Energy bounds for the spin-½ Heisenberg–Ising chain with bonds from the substitution A → ABAB, B → AA

An infinite chain has spins Sₙ of length ½ (ħ = 1). A bond of type A adds 0.25 Sₙ·Sₙ₊₁ to H, and one of type B adds SᶻₙSᶻₙ₊₁. The letters are those of the infinite word that A → ABAB, B → AA generates. Bound the ground-state energy per site, e.

Bounds are rounded outwards (lower ones down, upper ones up). Gaps come from the printed bounds.

The word begins ABABAAABABAAABABABABABAB. The letter counts transform by [[2, 2], [2, 0]], with leading eigenvalue 1 + √5, so A and B have frequencies (−1 + √5)/2 and (3 − √5)/2. Counting longer words in the substituted ones gives theirs likewise. Share each term equally among the windows of three spins that hold it. H is the sum of the windows' operators, so e is at least the mean of their lowest levels.

bonds | frequency | operator | lowest level
AA | −2 + √5 | 0.125 S₁·S₂ + 0.125 S₂·S₃ | −0.125
AB | (3 − √5)/2 | 0.125 S₁·S₂ + 0.5 Sᶻ₂Sᶻ₃ | −(1 + 2√5)/32 ≈ −0.1710
BA | (3 − √5)/2 | 0.5 Sᶻ₁Sᶻ₂ + 0.125 S₂·S₃ | −(1 + 2√5)/32 ≈ −0.1710

So e ≥ −0.1602.

On four spins equal shares give −0.1646. Shares may depend on the word, if they still add up along the chain. These optimized and rounded ones do better:

bonds | frequency | operator | lowest level
AAA | (−2 + √5)/2 | 0.06 S₁·S₂ + 0.12 S₂·S₃ + 0.07 S₃·S₄ | −0.1251
AAB | (−2 + √5)/2 | 0.06 S₁·S₂ + 0.18 S₂·S₃ + 0.5 Sᶻ₃Sᶻ₄ | −0.2182
ABA | (3 − √5)/2 | 0.01 S₃·S₄ | −0.0075
BAA | (−2 + √5)/2 | 0.5 Sᶻ₁Sᶻ₂ + 0.18 S₂·S₃ + 0.07 S₃·S₄ | −0.2226
BAB | (5 − 2√5)/2 | 0.5 Sᶻ₁Sᶻ₂ + 0.24 S₂·S₃ + 0.5 Sᶻ₃Sᶻ₄ | −(6 + √769)/100 ≈ −0.3373

So e ≥ −0.1587.

On five spins equal shares give −0.1559. These optimized and rounded ones do better:

bonds | frequency | operator | lowest level
AAAB | (−2 + √5)/2 | 0.02 S₁·S₂ + 0.04 S₂·S₃ + 0.06 S₃·S₄ + 0.1 Sᶻ₄Sᶻ₅ | −0.0763
AABA | (−2 + √5)/2 | 0.08 S₁·S₂ + 0.14 S₂·S₃ + 0.4 Sᶻ₃Sᶻ₄ + 0.05 S₄·S₅ | −0.2065
ABAA | (−2 + √5)/2 | 0.04 S₁·S₂ + 0.4 Sᶻ₂Sᶻ₃ + 0.14 S₃·S₄ + 0.09 S₄·S₅ | −0.2073
ABAB | (5 − 2√5)/2 | 0.04 S₁·S₂ + 0.38 Sᶻ₂Sᶻ₃ + 0.08 S₃·S₄ + 0.12 Sᶻ₄Sᶻ₅ | −0.1640
BAAA | (−2 + √5)/2 | 0.1 Sᶻ₁Sᶻ₂ + 0.04 S₂·S₃ + 0.04 S₃·S₄ + 0.01 S₄·S₅ | −0.0631
BABA | (5 − 2√5)/2 | 0.12 Sᶻ₁Sᶻ₂ + 0.08 S₂·S₃ + 0.38 Sᶻ₃Sᶻ₄ + 0.05 S₄·S₅ | −0.1681

So e ≥ −0.1530.

From above, cut the chain into blocks in symmetrized ground states, so that cut bonds average to zero. For example, open blocks have ground energies −0.188 for A, −0.250 for B, −0.404 for AAA, −0.468 for AAB, −0.479 for ABA and −0.578 for BAB. Optimized cuts give e ≤ −0.117 for blocks of up to 2 spins, −0.132 for 4, −0.137 for 6, −0.1403 for 8, −0.1423 for 10, −0.14349 for 12 and −0.1443 for 14. With up to six, the main blocks are AABAB (48% of the spins), BABAB (44%) and A (7%). After 6 substitutions A and B become blocks of 1344 and 832 spins that tile the chain with the frequencies of A and B. On them, matrix-product states of bond dimension 16 have energies of at most −200.456 and −124.314, so the mean energy over the mean length gives e ≤ −0.14922.

In the optimized lower bounds below, each window may pass to the next any operator on their common spins, which can beat the shares printed above. A gap is the distance to −0.14922, as a fraction of |e| ≈ 0.14922.

spins | words | equal shares | gap | optimized | gap | time
3 | 3 | −0.1602 | 7.4% | −0.1602 | 7.4% | 0.1 s
4 | 5 | −0.1646 | 10% | −0.1576 | 5.6% | 0.4 s
5 | 6 | −0.1559 | 4.5% | −0.1519 | 1.8% | 0.6 s
6 | 7 | −0.1572 | 5.3% | −0.1516 | 1.6% | 1 s
7 | 8 | −0.1540 | 3.2% | −0.15022 | 0.67% | 9 s

Hence −0.15022 ≤ e ≤ −0.14922. The lower bound comes from the optimized windows of seven spins in this table, by a separate certificate that is not printed.